Rabi-coupled bosons on the square lattice at filling 1

Each site of the infinite square lattice holds any number of bosons a and b, with n = n_a + n_b. A site has 4 neighbours.
H = −Σ_⟨ij⟩ K_ij + Σ u_i, with K_ij = a_i†a_j + b_i†b_j + h.c. and u = 8n_a(n_a − 1) + 8n_b(n_b − 1) − 8n_a n_b − (a†b + b†a).
Bound e, the lowest energy per site at mean density ⟨n⟩ = 1.

Bounds and percentage ranges are rounded outwards (lower ends down, upper ends up). Gaps and other percentages come from the printed numbers.

Anderson's bound writes H as a sum of overlapping cluster Hamiltonians h, each at least its lowest level. A chemical potential handles the density: replacing u by v = u + 5.1n shifts e by 5.1. Each h conserves N = Σ n, so small N can be diagonalized (levels at or near the minimum are rounded down, to certified floors). For the tail of large N, h is bounded by a sum of one-site floors, since ±K_ij ≤ n_i + n_j, and minimizing over the composition, with a†b + b†a ≤ n, gives u ≥ 2n² − 9n.
A bond has h = −K₁₂ + ¼(v₁ + v₂). On |b, b⟩, |a, b⟩, |a, a⟩, |b², 0⟩, |ab, 0⟩, |a², 0⟩ (symmetrized) it is [2.55, −¼√2, 0, −2, 0, 0; −¼√2, 2.55, −¼√2, 0, −2, 0; 0, −¼√2, 2.55, 0, 0, −2; −2, 0, 0, 6.55, −¼√2, 0; 0, −2, 0, −¼√2, 0.55, −¼√2; 0, 0, −2, 0, −¼√2, 6.55]. For N = 0…7 the lowest levels are 0, 0.025, −0.7631, −0.538, −0.761, 0.458, 1.517, 3.457. For whole n the floor is 0.5n² − 1.975n ≥ 2n − 7.9 on each end, so h ≥ 2N − 15.8, which is at least 0.2 from N = 8 on. So e ≥ −5.1 + 2 × (−0.7631) ≥ −6.627.

Trial states bound e from above. The best Gutzwiller product of one-site states that was found has probabilities P(0), P(1), … ≈ 0.359, 0.319, 0.286, 0.034, 0.002, <0.001, … with |⟨a⟩| = 0.61 and |⟨b⟩| = 0.61. From its unrounded amplitudes, on-site energy −2.58 and hopping −3.011 give e ≤ −5.591. Products of clusters of 2 sites, holding 1/4 of the bonds, give −5.614.

In the table, a cluster's bonds first have equal weights within a class, each with its share of its ends. Then each u, n and bond gets its own weight. The chemical potential is optimized for every entry. Sectors up to the listed N are certified one by one, on symmetric states, which hold the lowest level by Perron–Frobenius. Gaps from the reweighted bounds to −5.614 are relative to T = 3.02, the size of the hopping energy in the cluster product.
clusters | sites | N ≤ | states in the largest sector | e ≥ (equal) | e ≥ (reweighted) | gap | seconds
bonds | 2 | 18 | 670 | −6.627 | −6.627 | 34% | 0.2
pairs of adjacent bonds | 3 | 13 | 4368 | −6.097 | −6.080 | 15% | 0.7
4-rings | 4 | 16 | 32333 | −5.977 | −5.977 | 12% | 5

At the optimum the 4-site cluster has N = 4, and P(n) ≈ 0.358, 0.305, 0.317, 0.019, 0.001, <0.001, …, against 0.359, 0.319, 0.287, 0.033, 0.002, <0.001, … in the cluster product. Thus −5.977 ≤ e ≤ −5.614, and the Gutzwiller bound is too high by 0.76% to 13% of T.

With the hopping scaled by s, using reweighted pairs of adjacent bonds:
s | e ≥ | Gutzwiller e ≤
1/4 | −4.222 | −4.082
1/2 | −4.657 | −4.298
3/4 | −5.309 | −4.878
5/4 | −6.917 | −6.372
3/2 | −7.794 | −7.196
2 | −9.618 | −8.925
As e is concave in s, the true hopping energy at s = 1 is at least (−9.618 + 5.614)/1 = −4.004 and at most (−5.614 + 4.657)/0.5 = −1.914.